Temple and Schur bounds for Cu₄ as a centred triangle

All 4 sites are Cu²⁺ (s = 1/2). H = Σ J Sᵢ·Sⱼ over 6 bonds (model values, cm⁻¹):
J = 50 on 1–4
J = 40 on 1–3
J = 36 on 1–2
J = 20 on 2–3, 2–4, 3–4
Bound E(S), the lowest energy of total spin S, and find the ground state's spin.

Bounds are rounded outwards (lower ones down, upper ones up), and the squared elements w and the terms of Schur's sum are rounded up. Errors and differences come from the printed numbers.

With S(…) summing spins, H is H₀ = 20 S₂·S₄ + 20 S(2,4)·S₃ + 40 S₁·S(2,3,4) plus V = −4 S₁·S₂ + 10 S₁·S₄. If S(2,4) and S(2,3,4) have spins a and b, H₀ has Kambe's levels ε = −10 b(b+1) + 20 S(S+1) − 37.5. Piece by piece,
  −4 S₁·S₂ ≥ −4×(1/2)×(1/2) = −1
  10 S₁·S₄ ≥ −10×(1/2)×(1/2 + 1) = −7.5
So V ≥ −1 − 7.5 = −8.5.

By Weyl, a sector's nth level is at least its nth ε − 8.5; ρ is this bound for n = 2. Its first Kambe state has ⟨H⟩ = η ≥ E, where each bond of V adds J × projection factors × the dot product of the groups it joins. V's squared elements w to other states follow from 6j symbols, and only nonzero ones are listed. Temple gives E ≥ η − Σw/(ρ − η) if η < ρ. The Schur complement gives E ≥ L if L < ρ and Σ w/(ε − 8.5 − L) ≤ η − L.

S = 1, 3 multiplets: (a, b) = (1, 3/2) at ε = −35, (0, 1/2) at −5, (1, 1/2) at −5.
  η = −35 − 4×(1/3)×(−5/4) + 10×(1/3)×(−5/4) = −37.5, and ρ = −13.5.
  To (0, 1/2) at −5: w = (−4 − 10)²×1/6 < 32.667
  To (1, 1/2) at −5: w = (−4 + 10)²×1/18 = 2
  Temple: E ≥ −37.5 − 34.667/24 ≥ −38.95.
  Schur: L = −38.87 works, as 32.667/25.37 + 2/25.37 ≤ 1.2877 + 0.0789 = 1.3666 ≤ 1.37.

S = 0, 2 multiplets: (a, b) = (0, 1/2) at ε = −45, (1, 1/2) at −45.
  η = −45 + 0 + 0 = −45. The lowest ε is degenerate, so Weyl's E ≥ −53.5 stands.

Diagonalization certifies −38.564 ≤ E(1) ≤ −38.563. Errors from that upper end, relative to η − E ≈ −37.5 + 38.563 = 1.063, with Schur and Ritz keeping the lowest Kambe states exactly:
  Weyl: ≥ −43.5 (464%)
  Temple: ≥ −38.95 (36%)
  1 state: ≥ −38.87 (29%), ≤ −37.5 (100%)
Second-order perturbation theory, −37.5 − 32.667/30 − 2/30 ≈ −38.656, is too low by 8.7% of η − E.

For other spins Weyl gives E(2) ≥ 36.5 from (1, 3/2). So S = 0 is lowest, by between −38.564 + 45 = 6.436 and −38.563 + 53.5 = 14.937 cm⁻¹.